Ground-state conditions that use the Hamiltonian: 4 electrons in 6 orbitals of TiH₃⁺ with its Ti–H2, Ti–H3 and Ti–H4 bonds stretched to 1.95 Å

TiH₃⁺, trigonal planar at the metal, with its Ti–H2, Ti–H3 and Ti–H4 bonds stretched from 1.73 to 1.95 Å. It lies in the xz plane. We keep 4 electrons in 6 localized RHF/def2-SVP orbitals, and freeze the other 20. Filled in the mean field: 1 = σ(Ti–H2), 2 = σ(Ti–H4). Empty: 3 = dxy(Ti), 4 = dyz(Ti), 5 = σ*(Ti–H2), 6 = σ*(Ti–H4).

H = Σ h_pq E_pq + ½ Σ (pq|rs)(E_pq E_rs − δ_qr E_ps), where E_pq = a_p†a_q + b_p†b_q, and a and b annihilate up and down electrons. Our bounds are for this finite model, defined by these rounded integrals, with h_pq = h_qp, (pq|rs) = (qp|rs) = (rs|pq) and all others zero. Repulsion integrals under 5 were replaced by their mean field. All energies are in millihartree.
h11 = −1633, h22 = −1633, h33 = −1642, h44 = −1661, h55 = −1416, h66 = −1416, h12 = 5, h15 = −75, h16 = 34, h25 = 34, h26 = −75, h34 = −19, h56 = 108
(11|11) = 489, (11|22) = 240, (11|33) = 352, (11|44) = 374, (11|55) = 426, (11|66) = 297, (22|22) = 489, (22|33) = 368, (22|44) = 357, (22|55) = 297, (22|66) = 426, (33|33) = 635, (33|44) = 587, (33|55) = 436, (33|66) = 450, (44|44) = 635, (44|55) = 455, (44|66) = 440, (55|55) = 456, (55|66) = 355, (66|66) = 456
(13|13) = 6, (14|14) = 11, (15|15) = 138, (16|16) = 8, (23|23) = 10, (24|24) = 7, (25|25) = 8, (26|26) = 138, (34|34) = 24, (35|35) = 13, (36|36) = 13, (45|45) = 13, (46|46) = 13, (56|56) = 15
(11|12) = −5, (11|15) = −65, (11|16) = −13, (11|25) = −14, (11|26) = 70, (11|56) = −11, (22|12) = −5, (22|15) = 70, (22|16) = −14, (22|25) = −13, (22|26) = −65, (22|34) = 9, (22|56) = −11, (33|12) = −16, (33|15) = 127, (33|16) = −24, (33|25) = −26, (33|26) = 130, (33|56) = −47, (44|12) = −14, (44|15) = 130, (44|16) = −23, (44|25) = −21, (44|26) = 128, (44|56) = −44, (55|12) = −10, (55|15) = 9, (55|16) = −23, (55|25) = −16, (55|26) = 88, (55|56) = −25, (66|12) = −10, (66|15) = 88, (66|16) = −16, (66|25) = −23, (66|26) = 9, (66|34) = 8, (66|56) = −25
(12|15) = −6, (12|26) = −6, (12|56) = 5, (13|35) = 9, (14|45) = 9, (15|16) = −5, (15|25) = −7, (15|26) = 35, (15|56) = −25, (16|25) = 5, (16|26) = −7, (16|56) = 7, (23|36) = 9, (24|46) = 9, (25|26) = −5, (25|56) = 7, (26|56) = −25

We want to raise a lower bound on the energy E of the lowest singlet by using that it is an eigenstate, and not just any state. The variational 2-RDM (two-electron reduced density matrix) lower bound, or bootstrap, is a semidefinite program. Its unknowns are the one- and two-body moments (expectation values), and it minimizes ⟨H⟩ under conditions that the true state meets. The moments that it finds, the minimizer, need not be those of any state. They can be taken real, and averaged over spin rotations and the changes of orbitals' signs that leave H unchanged. They obey the sum rules ⟨N⟩ = 4, ⟨E_pq N⟩ = 4⟨E_pq⟩ and ⟨S²⟩ = 0, with ⟨b_p†a_q S₊⟩ = 0 since S₊ = Σ a_p†b_p annihilates a singlet. The usual conditions are ⟨O†O⟩ ≥ 0 for every O that removes two electrons (the P condition), adds two (Q) or moves one (G), and each splits into a singlet and a triplet block by the spin of O. We first tried the removal, attachment and spin-flip conditions below on top of P, Q and G, with thresholds just under the exact ones, but together they closed only 3% of the gap. So, to give them more to do, we start with P and G alone. At each step we try further conditions, going on to larger ones, up to a limit, if none gains much. We shortlist them by their results, and from that list keep the cheapest that gains at least nine tenths as much as the best.

For orbital 1, say, α1 = a1†a1, β1 = b1†b1, α1′ = 1 − α1, n1 = E11, m1 = 2 − n1, S1 is its spin, and z1 and d1 project on zero and double occupation. A configuration lists the number of electrons in each orbital. The upper bound comes from a trial state, here the lowest singlet eigenvector, at −4662.986. Its main configurations, with their weights rounded down, are 220000 87.9%, 200002 4.5%, 020020 4.5%, 110011 0.66%, 120010 0.32%, 210001 0.32%. Numbers are computed in floating point unless they are called proved. Proved bounds are rounded outwards. Unproved energies and gains can be off by 1 in their last digit, as we round them so that they add up. Working uses the printed numbers, an expectation value given without working uses the unrounded moments, and a 0 may be a small number rounded.

Erdahl's T1 condition is ⟨O†O + OO†⟩ ≥ 0 for any sum O of products of three annihilators. The three-body terms cancel.
If O takes the state into sectors whose energies are all at least E + Δ, then ⟨O†[H, O]⟩ ≥ Δ⟨O†O⟩. With O a combination of single annihilators (removal) or creators (attachment), this is a matrix condition on the two-body moments, as in the extended Koopmans theorem. For spin flips, O is a combination of the a_p†b_q, and we add the same inequality for O†, which cancels the three-body terms.

We need proved thresholds Δ. The trial state proves E ≤ −4662.985, and P, Q, G and all of T1 prove these bounds on the neighbouring sectors, all rounded outwards.
Removing an electron gives a doublet, at least −4043.876. So removal energies are at least −4043.876 − (−4662.985) ≥ 619.
Adding an electron gives a doublet, at least −4935.152. So attachment energies are at least −4935.152 − (−4662.985) ≥ −273.
Flipping a spin gives a triplet, at least −4639.085. So spin-flip energies are at least −4639.085 − (−4662.985) ≥ 23.

Step 1. P and G give −4672.156, which leaves a gap of 9.170. We show a few of the moments, rounded, in units of 10⁻⁴. We mostly pick ones that differ a lot from the trial state's, or that a test below depends on.
moment | meaning | trial state | minimizer
n3 | electrons in dxy(Ti) | 4 | 2907
n4 | electrons in dyz(Ti) | 5 | 3843
z1 | σ(Ti–H2) empty | 511 | −473
z2 | σ(Ti–H4) empty | 510 | −456
S1·S2 | spin correlation of σ(Ti–H2) and σ(Ti–H4) | −65 | −1650
E51 | an electron from σ(Ti–H2) to σ*(Ti–H2) | 495 | −1633
E62 | an electron from σ(Ti–H4) to σ*(Ti–H4) | 495 | −1764
Against the trial state, the minimizer changes the terms of H that move no electrons by +32.77. Among the others, it saves most on moving an electron from σ(Ti–H4) to σ*(Ti–H4) (−48.48), then an electron from σ(Ti–H2) to σ*(Ti–H2) (−43.29).

The largest Δ at which each condition holds in the trial state is 658 for removal, −167 for attachment and 29 for spin flips, and in the minimizer 682, −147 and −7. That leaves out the eigenvectors of the right-hand side's matrix with eigenvalues under 0.0001.

At each step we search separately for broken removal, attachment and spin-flip inequalities, and reserve up to two numbered tests for them in this step, and up to one in each later step, even if other kinds of test promise more. To find the other numbered tests, we scan thousands of simple inequalities at the minimizer, and pick a few that it breaks, favouring short ones with a large estimated gain.

(1) This tests the energy of flipping a spin in dxy(Ti) and dyz(Ti), with O = a3†b4. We write out the commutator's largest terms, with the moments as plain numbers, and add the others last.
⟨[O†, [H, O]]⟩ = ⟨9.75 m1n4 + 9 E43m2 + 13 S1·S4 − 9.75 m1n3 + (31/3) S2·S4 + (37/3) S2·S3 − 4.75 m2n4 + …⟩ = 9.75(0.2167) + 9(0.1931) + 13(−0.1191) − 9.75(0.1587) + (31/3)(−0.1382) + (37/3)(−0.0978) − 4.75(0.2283) + 3.3 ≈ 0.34
⟨O†O + OO†⟩ = ⟨½ n3 + ½ n4 − ½ n3n4 + ⅔ S3·S4⟩ = 0.3372
With Δ = 23, ⟨[O†, [H, O]]⟩ − Δ⟨O†O + OO†⟩ = 0.34 − 23(0.3372) ≈ −7.42, which is impossible. The trial state gives 0.22.

(2) Let F be the part of H on σ(Ti–H2) and σ(Ti–H4).
Diagonalizing it for each number of electrons and spin that can occur there, and rounding down to eighths, shows that F is at least: (0, 0) 0, (1, ½) −1638, (2, 0) −3026, (2, 1) −3026, (3, ½) −3935, (4, 0) −4594.
With X = n1 + n2 − 3, it follows that F ≥ L = −3935 − 784 X + 125 X². This is a subsystem constraint.
As plain numbers, the minimizer has ⟨F⟩ = −3971.99, ⟨X⟩ = 0.1025 and ⟨X²⟩ = 0.5166, so ⟨F − L⟩ = −3971.99 + 3935 + 784(0.1025) − 125(0.5166) = −21.205, which is impossible. The trial state gives 25.32. Mixing in 21.205/46.525 ≈ 46% of the trial state would repair it, so alone it can close at most that much of the gap.

Three sets in braces give the orbitals for each of O's three factors. We can ask that a few orbitals have a positive reduced density matrix, with only the electron numbers and spins that the other orbitals can complete. Its higher moments are new unknowns, shared with any other condition on those orbitals.
A condition's cost is its number of Lagrange multipliers: one for an equation or inequality, and r(r + 1)/2 for each spin block with r rows, which makes 2034 for P, Q and G. Its least eigenvalue is that of its matrix at the current minimizer, in the moments' units, with a row for each distinct product of operators. Its gain is the rise in the bound when we add it and solve again. A density matrix has a row for each allowed state. Higher moments are chosen to make the least eigenvalue as large as possible, even where kept conditions share them.
To search for good orbitals for a type of condition, we estimate the gains of many choices, solve with up to three of the most promising, and list the best. Other candidates may just take the orbitals of a numbered test. In all we solve with 11 conditions, and list 9.
condition | cost | least eigenvalue | gain
(2) alone | 1 | – | 0.780
(1) alone | 1 | – | 3.488
density matrix of {2,6} | 15 | −233 | 5.224
removal energies ≥ 619 | 21 | – | 0.000
attachment energies ≥ −273 | 21 | – | 0.000
T1 on {1,5}{1,5}{1,6} | 22 | −894 | 6.092
triplet Q | 120 | 97 | 0.000
singlet Q | 231 | −1156 | 6.913
spin-flip energies ≥ 23 | 666 | – | 5.027
We keep singlet Q, and the gap falls to 2.257.

Step 2.
moment | meaning | trial state | minimizer
d5 | σ*(Ti–H2) doubly occupied | 493 | 522
n3 | electrons in dxy(Ti) | 4 | 76
n4 | electrons in dyz(Ti) | 5 | 77
m1m2 | holes in σ(Ti–H2) times holes in σ(Ti–H4) | 183 | 462
E61E52 | electrons from σ(Ti–H2) to σ*(Ti–H4) and from σ(Ti–H4) to σ*(Ti–H2) | −572 | −905
With K = n3 + n4 + n5 + n6 electrons excited, ⟨K(K − 1)⟩/⟨K⟩ would be 1 for double excitations alone. It is 1.03 in the trial state and 1.19 in the minimizer, whose excitations come in larger bunches.

(3) This tests the energy of flipping a spin in dxy(Ti) and dyz(Ti), with O = a3†b3 + a4†b4.
⟨[O†, [H, O]]⟩ = ⟨−24 E31E53 − 24 E42E64 + (56/3) S2·S4 + 16 S1·S3 + (80/3) S2·S3 − 24 E32E63 − 12 E51n4 + …⟩ = −24(−0.0027) − 24(−0.002) + (56/3)(−0.0025) + 16(−0.0025) + (80/3)(−0.0015) − 24(−0.0013) − 12(−0.0024) + 0.03 ≈ 0.08
⟨O†O + OO†⟩ = ⟨n3 + n4 − 2 d3 − 2 d4 + (8/3) S3·S4⟩ = 0.0112
With Δ = 23, ⟨[O†, [H, O]]⟩ − Δ⟨O†O + OO†⟩ = 0.08 − 23(0.0112) ≈ −0.18, which is impossible. The trial state gives 0.

T2 is like T1, but for products of a creator followed by two annihilators.
(4) This tests the amplitude for moving an electron from σ*(Ti–H2) to σ*(Ti–H4) with the T2 operators u = b5†a5a6, v = b6†a5a6 and w = b5†a1a5, writing (u,v) for ⟨u†v + vu†⟩.
(u,u) = ⟨α5β5′α6 + α5′β5α6′⟩ = ⟨β5 − α5β5 + α5α6 − β5α6⟩ = 606 − 522 + 56 − 111 = 29
(v,v) = ⟨α5α6β6′ + α5′α6′β6⟩ = ⟨β6 + α5α6 − α5β6 − α6β6⟩ = 606 + 56 − 111 − 521 = 30
(w,w) = ⟨α1α5β5′ + α1′α5′β5⟩ = ⟨α5 − α1′α5 + α1′β5 − α5β5⟩ = 606 − 566 + 538 − 522 = 56
(u,v) = ⟨b6†b5 − b6†b5α5 − b6†b5α6⟩ = −244 − (−99) − (−98) = −47
(u,w) = ⟨−a6†a1α5 + a6†a1β5⟩ = −(−12) + 29 = 41
(v,w) = ⟨a6†b5†b6a1⟩ = −24
For O = 3u + 2v − w, (O,O) = 9(29) + 4(30) + 56 + 12(−47) − 6(41) − 4(−24) = −277, which is impossible. The trial state gives 23.8.

Braces limit O to some orbitals. The stability condition is ⟨[O†, [H, O]]⟩ ≥ 0 for every combination O of the E_pq, which keeps N and S and so can't lower the energy.
We solve with 13 conditions, and list 11.
condition | cost | least eigenvalue | gain
(3) alone | 1 | – | 0.075
(4) with any coefficients | 6 | −20 | 0.098
removal energies ≥ 619 | 21 | – | 0.000
attachment energies ≥ −273 | 21 | – | 0.000
T1 on {1,5}{1,5}{1,6} | 22 | −16 | 0.057
density matrix of {2,5,6} | 91 | −3.0 | 0.397
(4) for every choice of orbitals | 120 | – | 0.097
triplet Q | 120 | 34 | 0.000
T1 on {1,2,5,6} | 220 | −47 | 1.058
spin-flip energies ≥ 23 | 666 | – | 0.078
stability condition | 666 | – | 0.000
The last addition has cut the gain of T1 on {1,5}{1,5}{1,6} from 6.092 to 0.057. We keep T1 on {1,2,5,6}, and the gap falls to 1.199.

Step 3.
moment | meaning | trial state | minimizer
d4 | dyz(Ti) doubly occupied | 3 | 25
n3 | electrons in dxy(Ti) | 4 | 63
n4 | electrons in dyz(Ti) | 5 | 74
E51E62 | electrons from σ(Ti–H2) to σ*(Ti–H2) and from σ(Ti–H4) to σ*(Ti–H4) | −1022 | −1183
E51E65 | electrons from σ(Ti–H2) to σ*(Ti–H2) and from σ*(Ti–H2) to σ*(Ti–H4) | 71 | 87

(5) This tests the energy of removing an electron from dyz(Ti), with O = b4.
⟨O†[H, O]⟩ = ⟨184.25 m1n4 − 635 d4 + 176.75 m2n4 + 108.5 n4 − 224.25 n4n5 − 216.75 n4n6 − 5.5 E41² + …⟩ = 184.25(0.01133) − 635(0.00255) + 176.75(0.00711) + 108.5(0.00739) − 224.25(0.00292) − 216.75(0.00291) − 5.5(−0.08873) + 0.492 ≈ 2.221
⟨O†O⟩ = ⟨½ n4⟩ = 0.00369
With Δ = 619, ⟨O†[H, O]⟩ − Δ⟨O†O⟩ = 2.221 − 619(0.00369) ≈ −0.063, which is impossible. The trial state gives 0.07. So alone it can close at most 0.063/0.133 ≈ 47% of the gap.

(6) This tests the amplitude for moving an electron from σ(Ti–H2) to σ*(Ti–H4) with the T2 operators u = b5†a5a6, v = b5†a1a5, w = b3†a3a5 and x = b5†a2a5.
(u,u) = ⟨α5β5′α6 + α5′β5α6′⟩ = ⟨β5 − α5β5 + α5α6 − β5α6⟩ = 583 − 494 + 27 − 86 = 30
(v,v) = ⟨α1α5β5′ + α1′α5′β5⟩ = ⟨α5 − α1′α5 + α1′β5 − α5β5⟩ = 583 − 546 + 519 − 494 = 62
(w,w) = ⟨α3β3′α5 + α3′β3α5′⟩ = ⟨β3 − α3β3 + α3α5 − β3α5⟩ = 31 − 19 + 7 − 8 = 11
(x,x) = ⟨α2α5β5′ + α2′α5′β5⟩ = ⟨α5 − α2′α5 + α2′β5 − α5β5⟩ = 583 − 78 + 77 − 494 = 88
(u,v) = ⟨−a6†a1α5 + a6†a1β5⟩ = −(−6) + 31 = 37
(u,w) = ⟨a6†b3†b5a3⟩ = −4
(u,x) = ⟨−a6†a2α5 + a6†a2β5⟩ = −(−19) + (−44) = −25
(v,w) = ⟨−a3†b5†b3a1⟩ = 7
(v,x) = ⟨a2†a1α5 − a2†a1β5⟩ = 98 − 84 = 14
(w,x) = ⟨−a3†b5†b3a2⟩ = −2
For O = 3u − 2v + w + x, (O,O) = 9(30) + 4(62) + 11 + 88 − 12(37) + 6(−4) + 6(−25) − 4(7) − 4(14) + 2(−2) = −89, which is impossible. The trial state gives 14.8.

T2′ extends T2 by letting each of its two squares add its own single annihilators, on any of the same orbitals, to O.
We solve with 18 conditions, and list 12.
condition | cost | least eigenvalue | gain
(5) alone | 1 | – | 0.002
(6) with any coefficients | 10 | −6.7 | 0.026
removal energies ≥ 619 | 21 | – | 0.003
attachment energies ≥ −273 | 21 | – | 0.000
density matrix of {1,5,6} | 91 | −1.1 | 0.139
density matrix of {2,5,6} | 91 | −1.1 | 0.133
triplet Q | 120 | 35 | 0.000
T2 on {3,5}†{5}{1,2,3,6} | 172 | −6.7 | 0.026
T1 on {1,4,5,6} | 220 | −11 | 0.091
density matrix of {1,2,5,6} | 507 | −1.9 | 1.063
T2′ on {2,5,6}†{1,2}{1,2,6} | 573 | −19 | 0.352
spin-flip energies ≥ 23 | 666 | – | 0.015
We keep the density matrix of {1,2,5,6}, and the gap falls to 0.136.

Step 4. The unit is now 10⁻⁵.
moment | meaning | trial state | minimizer
n3 | electrons in dxy(Ti) | 38 | 128
n4 | electrons in dyz(Ti) | 55 | 144
m2n3 | holes in σ(Ti–H4) times electrons in dxy(Ti) | 63 | 201
E51 | an electron from σ(Ti–H2) to σ*(Ti–H2) | 4953 | 4942
E62 | an electron from σ(Ti–H4) to σ*(Ti–H4) | 4951 | 4940
Against the trial state, the minimizer changes the terms of H that move no electrons by +0.484. Among the others, it saves most on moving an electron from σ(Ti–H4) to σ*(Ti–H4) (−0.220), then an electron from σ(Ti–H2) to σ*(Ti–H2) (−0.209), then a pair from σ(Ti–H2) to dyz(Ti) (−0.167).

We solve with 15 conditions, and list 10.
condition | cost | least eigenvalue | gain
attachment energies ≥ −273 | 21 | – | 0.000
removal energies ≥ 619 | 21 | – | 0.000
triplet Q | 120 | 134 | 0.000
density matrix of {1,3,4,5} | 507 | −0.25 | 0.014
T2′ on {2,5,6}†{1,2}{1,2,6} | 573 | 9.6 | 0.000
T2′ on {1,2,3} | 606 | 4.4 | 0.000
spin-flip energies ≥ 23 | 666 | – | 0.007
T1 on {1,2,4,5,6} | 875 | −30 | 0.063
T2′ on {2,3,4}†{1,5}{2,3,4} | 1252 | −3.3 | 0.001
T1 on {1,2,4,5}{1,2,4,5}{2,3,4,5,6} | 1514 | −30 | 0.059
We keep T1 on {1,2,4,5,6}, and the gap falls to 0.073.

Step 5.
moment | meaning | trial state | minimizer
n3 | electrons in dxy(Ti) | 38 | 82
n4 | electrons in dyz(Ti) | 55 | 98
m1n4 | holes in σ(Ti–H2) times electrons in dyz(Ti) | 89 | 159
E62 | an electron from σ(Ti–H4) to σ*(Ti–H4) | 4951 | 4954
E32² | a pair from σ(Ti–H4) to dxy(Ti) | −2357 | −3211

Doublet or quartet limits O to that spin.
We solve with 14 conditions, and list 10.
condition | cost | least eigenvalue | gain
removal energies ≥ 619 | 21 | – | 0.000
attachment energies ≥ −273 | 21 | – | 0.000
density matrix of {1,3,4} | 91 | −0.39 | 0.000
triplet Q | 120 | 110 | 0.000
density matrix of {1,2,3,6} | 507 | −0.32 | 0.016
spin-flip energies ≥ 23 | 666 | – | 0.002
T1 on {1,2,4,5}{1,2,4,5}{2,3,4,5,6} | 1514 | 0.59 | 0.000
T1 on {1,2,3,6}{1,2,3,6}{2,3,4,5,6} | 1514 | −13 | 0.013
all of T1 | 2695 | −19 | 0.061
quartet T2 on {1,2,3,4,5}†{1,3,4,5,6}{2,3,4,5,6} | 2850 | −3.0 | 0.001
We keep all of T1, and the gap falls to 0.012.

How much does the threshold matter? The least spin-flip energy, from the sectors' lowest eigenvalues, is 28.2. We impose the spin-flip condition with several thresholds, valid or not.
Δ | bound at the start | with our other additions
−77 | −4672.156 | −4662.998
23 | −4667.129 | −4662.998
34 | −4666.547 | −4662.851
49 | −4663.213 | −4659.310
129 | over 100 above the trial state | over 100 above the trial state
From Δ = 34 on, a result lies above the trial state's −4662.986. So a threshold that is only guessed can give a false bound.

Our five additions cost 4528. Leaving out each addition in turn would lose 0.000, 0.000, 0.551, 0.000 and 0.061. So T1 on {1,2,4,5,6}, for one, could now be dropped. For comparison, P, Q and G leave 2.257 alone, or 0.072 with all of T2′.

For the conditions that we kept, the Lagrange multipliers write H as a constant plus terms with nonnegative expectation values (a sum-of-squares certificate, too long to print). Rounding them and the trial state, checking in exact arithmetic and rounding the result outwards proves −4662.999 ≤ E ≤ −4662.985.
Evaluating the certificate in the trial state shows where the remaining gap is, rounded so as to add up: 0.003 in P, 0.001 in G, 0.002 in the density matrix of {1,2,5,6} and 0.006 in all of T1. The other conditions have under 0.001 each.